⁸⁴Mo in the g9/2–d5/2 shell model with a surface delta force, spin 0

⁸⁴Mo is modelled as two protons and two neutrons outside an inert ⁸⁰Zr core, in the finite basis of the orbits 0g9/2 and 1d5/2 at ε = 0 and 3 MeV. They interact only through the surface delta force −4πA δ(Ω₁₂), with all radial integrals set to 1 and A = 0.3 MeV for pairs of isospin 0 and 0.2 MeV for isospin 1. Bound E, the lowest of the 30 levels with spin I = 0.

Bounds are rounded outwards (lower ones down, upper ones up). Gaps come from the printed numbers.

Diagonal elements of the interaction V, in MeV:
g9/2–g9/2, J = 0…9: −1.00, −0.77, −0.24, −0.34, −0.13, −0.27, −0.07, −0.30, −0.04, −0.54
g9/2–d5/2, J = 2…7: −0.57, −0.49, −0.06, −0.53, −0.01, −0.94 (T = 0) and −0.57, 0, −0.21, 0, −0.10, 0 (T = 1)
d5/2–d5/2, J = 0…5: −0.60, −0.49, −0.14, −0.27, −0.06, −0.43
Between J = 0 pairs in g9/2, d5/2, V ≈ [−1.00, −0.77; −0.77, −0.60].

Average over all determinants of protons (g9/2)², neutrons (g9/2)². Pair counts times means of the unrounded V, isospin 0 then 1, are 2.2·(−0.409) + 3.8·(−0.111) for g9/2–g9/2. With Σε = 0, this centroid, taken without regard to spin, is −1.32.

H is the sum over 6 pairs of V + (ε₁ + ε₂)/3, whose lowest eigenvalues, with their (J, T), are at least −1.229 (0, 1), −0.927 (1, 0), −0.680 (7, 0) and −0.575 (3, 0). So E ≥ 6·(−1.229) ≥ −7.38. By Yang's bound one pair state holds at most 4·30/(2·32) = 15/8 pairs, so filling the multiplets gives E ≥ (45/8)·(−1.229) + (3/8)·(−0.927) ≥ −7.27.

Minimizing ⟨H⟩ over two-body density matrices that obey necessary conditions gives a lower bound. Coupled to good angular momentum, the matrix has 44 entries, with ⟨I²⟩ = 0. D, Q and G require ⟨O†O⟩ ≥ 0 for O = aa, a†a† and a†a, and T1 and T2 require ⟨O†O + OO†⟩ ≥ 0 for a†a†a† and a†a†a, in blocks labelled by the rank and isospin of O. Where a row's optimum clearly violates a block not yet imposed, one is named.
conditions | blocks, largest size | E ≥ | gap | violated eigenvalue | time
D | 16, 3 | −5.92 | 58% | G(9, 0): −0.17 | 10 ms
DQ | 32, 3 | −5.92 | 58% | G(9, 0): −0.17 | 30 ms
DG | 36, 4 | −4.72 | 17% | T2(11/2, 1/2): −0.024 | 40 ms
DQG | 52, 4 | −4.72 | 17% | T2(11/2, 1/2): −0.024 | 50 ms
+T1 | 76, 16 | −4.72 | 17% | T2(11/2, 1/2): −0.024 | 0.2 s
+T2 | 103, 50 | −4.44 | 7.2% | – | 0.6 s
From above, diagonalization (1,154 states, 40 ms) gives −4.23. So −4.44 ≤ E ≤ −4.23 MeV, with the lower bound from the +T2 row, whose own certificate isn't printed. Gaps to that upper bound are shares of 2.91 MeV, the trial state's gain below the centroid.

In the trial state, the DQG certificate's squares make up its gap of 0.49 MeV (G 59%, D 41%). Of its 20 G blocks, these matter most. Listed, from unrounded values, are the lowest eigenvalue at the DQ optimum, the MeV lost if the block is dropped, its squares' value in the trial state, and the main transitions in its leading square (where that is well determined).
block | eigenvalue | loss | value | transitions
(0, 1) | 0.04 | 0.22 | 0.004 | 51% g9/2→g9/2, 49% d5/2→d5/2
(3, 0) | −0.10 | 0.11 | 0.08 | 83% d5/2→g9/2, 11% g9/2→d5/2, 4% d5/2→d5/2
(9, 0) | −0.17 | 0.069 | 0.05 | 100% g9/2→g9/2
(7, 0) | −0.16 | 0.044 | 0.05 | 70% d5/2→g9/2, 24% g9/2→g9/2, 6% g9/2→d5/2
(5, 0) | −0.16 | 0.030 | 0.05 | 65% d5/2→g9/2, 28% g9/2→g9/2, 7% g9/2→d5/2
(1, 0) | −0.04 | 0.030 | <0.001 | –
(2, 0) | −0.06 | 0.012 | 0.05 | 86% d5/2→g9/2, 14% g9/2→d5/2

The orbits' occupations (uncertified), and the number of pairs in the fullest J = 0 isotriplet:
optimum | g9/2 | d5/2 | pairs
DQ | 3.77 | 0.23 | 3.88
DQG | 3.73 | 0.27 | 2.09
+T1 | 3.73 | 0.27 | 2.09
+T2 | 3.77 | 0.23 | 1.87
diagonalization | 3.81 | 0.19 | 1.86

With ⟨H⟩ ≤ −4.23 added, the last rung proves that the lowest state has, on average, 3.47 to 3.95 nucleons in g9/2 and 0.05 to 0.53 in d5/2.